Proving the ground-state spin of a star with 5 arms as a site energy varies

The six sites have one orbital each, and the five bonds are 1–2, 1–3, 1–4, 1–5 and 1–6. The Hamiltonian is H = −t Σ hᵢⱼ + U Σ nᵢ↑nᵢ↓, where hᵢⱼ = Σσ (c†ᵢσ cⱼσ + h.c.) hops along a bond. Here t = 1 and U = 6, so energies are in units of t.

Let H(λ) be this Hamiltonian with the energy of sites 2, 3 and 4 raised by λ. E(S) is the finite model's lowest energy with four electrons and total spin S. Which spin is lowest at each point of 0 ≤ λ ≤ 6?

Lower bounds are rounded down, intervals where the spin is proved are rounded inwards, and those that contain a crossing outwards. Percentages come from the printed intervals.

Values on a grid prove nothing in between, but each E is a minimum of functions linear in λ, and so is concave. It therefore lies above the chord through any two lower bounds, between their points, and below the straight line ⟨H(λ)⟩ of any one trial state, whose slope is that state's occupation of the shifted sites. The lower bounds below come from verified Cholesky factorizations (the numbers of multiplets are 105 for S = 0 and 105 for S = 1; 0.2 s in all), and the lines from the lowest state at each point, rounded upwards.

λ | E(0) ≥ | line above E(0) | E(1) ≥ | line above E(1) | other spins ≥
0 | −3.1545 | −3.1544 + 1.8044λ | −3.0859 | −3.0858 + 1.8517λ | −2.2361
0.5 | −2.4160 | −3.1254 + 1.4191λ | −2.3883 | −3.0611 + 1.3457λ | −1.4057
1 | −1.7351 | −3.0405 + 1.3056λ | −1.7393 | −2.9908 + 1.2516λ | −0.6181
1.5 | −1.1088 | −2.9112 + 1.2017λ | −1.1353 | −2.8845 + 1.1662λ | 0.1241
2 | −0.5315 | −2.75 + 1.1094λ | −0.5717 | −2.7508 + 1.0896λ | 0.8225
3 | 0.4956 | −2.3498 + 0.9486λ | 0.4485 | −2.4108 + 0.9532λ | 2.1110
4 | 1.3674 | −1.8075 + 0.7938λ | 1.3354 | −1.9421 + 0.8195λ | 3.2984
4.5 | 1.7439 | −1.4583 + 0.7117λ | 1.7274 | −1.6384 + 0.748λ | 3.8674
5 | 2.0783 | −1.0501 + 0.6258λ | 2.0827 | −1.2804 + 0.6727λ | 4.4248
6 | 2.6170 | −0.1031 + 0.4534λ | 2.6773 | −0.4207 + 0.5164λ | 5.5143

The lines above E(1) from λ = 3 and 4 meet at λ ≈ 3.5056, at a height of 0.9307. The nearest rival chord, under E(0), is at 0.9364 there and clears both ends too, so S = 1 on that whole interval. Between λ = 6 and 5, the chord under E(1) minus the line −0.1031 + 0.4534λ above E(0) goes from 0.0600 to −0.0812, which gives S = 0 from 6 down to 5.58. Between λ = 4.5 and 5, the chord under E(0) minus the line −1.6384 + 0.748λ above E(1) goes from 0.0163 to −0.0233, which gives S = 1 from 4.5 up to 4.70. The points were chosen one at a time, each near the middle of a long stretch that was still open. Using every interval's chords and the lines from its two ends, they decide this much:

point added | proved | share of the range left open
0 and 6 | S = 0 on (0, 0.08) and (5.89, 6) | 97%
4 | S = 0 on (0, 0.09) and (5.73, 6); S = 1 on (3.9, 4.16) | 90%
2 | S = 0 on (0, 0.12) and (5.73, 6); S = 1 on (1.82, 2.28) and (3.76, 4.16) | 79%
1 | S = 0 on (0, 0.14) and (5.73, 6); S = 1 on (0.98, 1.08), (1.65, 2.28) and (3.76, 4.16) | 74%
5 | S = 0 on (0, 0.14), (4.97, 5.12) and (5.58, 6); S = 1 on (0.98, 1.08), (1.65, 2.28) and (3.76, 4.29) | 67%
3 | S = 0 on (0, 0.14), (4.97, 5.12) and (5.58, 6); S = 1 on (0.98, 1.08) and (1.65, 4.29) | 43%
0.5 | S = 0 on (0, 0.72), (4.97, 5.12) and (5.58, 6); S = 1 on (0.97, 1.08) and (1.65, 4.29) | 33%
4.5 | S = 0 on (0, 0.72), (4.96, 5.12) and (5.58, 6); S = 1 on (0.97, 1.08) and (1.65, 4.7) | 26%
1.5 | S = 0 on (0, 0.72), (4.96, 5.12) and (5.58, 6); S = 1 on (0.97, 4.7) | 16%

The singlet and the triplet cross somewhere in 0.72 ≤ λ ≤ 0.97. At λ = 1 their lines' slopes are 1.3056 and 1.2516, so raising λ favours the triplet. The triplet and the singlet cross somewhere in 4.70 ≤ λ ≤ 4.96. At λ = 5 their lines' slopes are 0.6727 and 0.6258, so raising λ favours the singlet.